Bounds on the spread of a 3a₁ hole in oxygen difluoride

Oxygen difluoride, OF₂, lies in the yz plane, with z pointing from O along the bisector of its two equal bonds. It has O–F = 1.40 Å and ∠FOF = 104°. Ĥ is the Coulomb Hamiltonian of 20 electrons (6 more are frozen) in 12 orbitals: 3a₁² 2b₂² 4a₁² 1b₁² 5a₁² 3b₂² 1a₂² 4b₂² 6a₁² 2b₁² of Hartree–Fock (RHF) in cc-pVDZ, and the 2 virtual combinations closest to the STO-3G space. Its rounded integrals define a finite-basis problem, not the continuum one. Energies are in eV, with totals counted from E(RHF) = −273.464 Eh. The Fock levels are 3a₁ −47.91 (69% on F), 2b₂ −44.67 (94% on F), 4a₁ −35.03 (60% on O), 1b₁ −22.29 (59% on F), 5a₁ −21.79 (74% on F), 3b₂ −21.74 (69% on F), 1a₂ −19.62 (100% on F), 4b₂ −18.41 (96% on F), 6a₁ −17.66 (65% on F), 2b₁ −15.73 (60% on O), 7a₁ 5.13 (51% on F) and 5b₂ 6.38 (59% on O). Percentages are uncertified weights of orbitals on sets of like atoms and, below, of vectors in excitations i → a of the RHF determinant (only the largest are listed).

ψ is the lowest of 480 ¹A₁ states (in C₂v). An electron is suddenly removed from 3a₁. Bound the probability F(t) that the ion is left less than t above ψ, from k Lanczos steps on the normalized hole state. Their diagonal and off-diagonal elements a_k and b_k are fixed by its first 2k energy moments (ψ comes from an untimed, verified diagonalization). Bounds are rounded outwards. Widths are taken from the printed bounds; other table entries, intermediate steps and diagnostics use unrounded values.

The 3a₁ spin orbital has occupation 0.9976, and its hole spreads over 2199 ²A₁ states with mean a₁ = 47.750, against Koopmans' 47.91. The variance, b₁² = 7.960², is 19% 2b₂ 6a₁ → 5b₂, 16% 4a₁ 3b₂ → 5b₂ and 12% 2b₂ 4b₂ → 7a₁. By Cantelli, F(40) ≤ 7.960²/(7.960² + 7.750²) ≈ 0.514 and F(64) ≥ 16.250²/(7.960² + 16.250²) ≈ 0.806.

With a₂ = 60.798 and b₂ = 15.468, the orthonormal polynomials at t = 52 are p₁ = 4.250/7.960 = 0.5339 and p₂ = (−8.798×0.5339 − 7.960)/15.468 = −0.8183. So a line at 52 can hold at most 1/(1 + 0.5339² + 0.8183²) ≈ 0.512. It does so when the Lanczos matrix is extended to 3×3 with the diagonal element 52 − 15.468×0.5339/(−0.8183) ≈ 62.1, which gives the rounded weights 0.4540 at 40.7, 0.5116 at 52 and 0.0344 at 78. By the Chebyshev–Markov–Stieltjes inequalities, its weight below t, without and with that line, encloses the true one: F(52) is in [0.453, 0.966]. No gap is needed.

The chain goes on with (a, b) = (69.9, 27.7), (70.9, 39.4), …, and 32 steps take 220 ms. The table bounds F(t), and its last row the most that any cell of a fine partition of the energy axis can hold:
t | k = 1 | k = 2 | k = 4 | k = 8 | k = 16 | k = 32
40 | [0, 0.514] | [0, 0.388] | [0, 0.361] | [0.001, 0.244] | [0.006, 0.137] | [0.010, 0.078]
44 | [0, 0.819] | [0, 0.819] | [0.012, 0.768] | [0.031, 0.742] | [0.080, 0.701] | [0.171, 0.648]
46 | [0, 0.955] | [0.028, 0.906] | [0.087, 0.863] | [0.208, 0.809] | [0.359, 0.760] | [0.474, 0.715]
48 | [0, 1] | [0.161, 0.935] | [0.230, 0.906] | [0.402, 0.840] | [0.524, 0.794] | [0.597, 0.758]
50 | [0.073, 1] | [0.321, 0.953] | [0.378, 0.931] | [0.529, 0.866] | [0.613, 0.821] | [0.668, 0.787]
52 | [0.221, 1] | [0.453, 0.966] | [0.499, 0.950] | [0.609, 0.893] | [0.671, 0.847] | [0.716, 0.812]
56 | [0.517, 1] | [0.625, 0.987] | [0.664, 0.976] | [0.706, 0.951] | [0.743, 0.915] | [0.774, 0.879]
64 | [0.806, 1] | [0.806, 1] | [0.843, 0.998] | [0.880, 0.993] | [0.913, 0.988] | [0.939, 0.983]
any one line | ≤ 1 | ≤ 0.89 | ≤ 0.80 | ≤ 0.72 | ≤ 0.64 | ≤ 0.53

Diagonalization (uncertified) finds the main lines 0.069 at 43.02 (6.8% 1b₁ 4b₂² 2b₁ → 7a₁ 5b₂²), 0.062 at 43.08 (8.3% 1b₁ 3b₂ 2b₁ → 7a₁ 5b₂), 0.032 at 43.76 (4.2% 5a₁ 1a₂ 4b₂ 2b₁ → 7a₁ 5b₂²) and 0.038 at 47.14 (6.5% 5a₁ 3b₂ 6a₁ → 7a₁ 5b₂). The widest interval left, at t = 44, is 0.24 eV from the line at 43.76. By k = 32, at least 47% of the 3a₁ hole is provably outside its strongest line.

For each hole, the same bounds on F at a window's two ends bound the weight in it:
hole | occupation | a₁ | b₁ | k | heaviest Ritz line | window | weight in it
3a₁ | 0.998 | 47.75 | 7.96 | 32 | 0.517 at 43.47 | 41 to 45 | [0.197, 0.676]
2b₂ | 0.998 | 44.68 | 8.04 | 32 | 0.489 at 42.51 | 41 to 45 | [0.086, 0.755]
4a₁ | 0.997 | 34.85 | 8.52 | 32 | 0.382 at 35.47 | 33 to 37 | [0.136, 0.539]
1b₁ | 1.000 | 22.02 | 7.83 | 32 | 0.660 at 18.11 | 16 to 20 | [0.676, 0.754]
5a₁ | 0.988 | 22.01 | 7.35 | 32 | 0.710 at 19.17 | 17 to 21 | [0.714, 0.719]
3b₂ | 0.970 | 22.66 | 7.11 | 32 | 0.742 at 20.39 | 18 to 22 | [0.735, 0.769]
1a₂ | 1.000 | 19.58 | 7.72 | 32 | 0.799 at 16.33 | 14 to 18 | [0.798, 0.800]
4b₂ | 0.987 | 18.70 | 7.60 | 32 | 0.816 at 15.90 | 14 to 18 | [0.815, 0.817]
6a₁ | 0.969 | 18.30 | 7.54 | 32 | 0.822 at 15.95 | 14 to 18 | [0.822, 0.824]
2b₁ | 0.998 | 15.37 | 8.06 | 32 | 0.900 at 12.92 | 11 to 15 | [0.899, 0.901]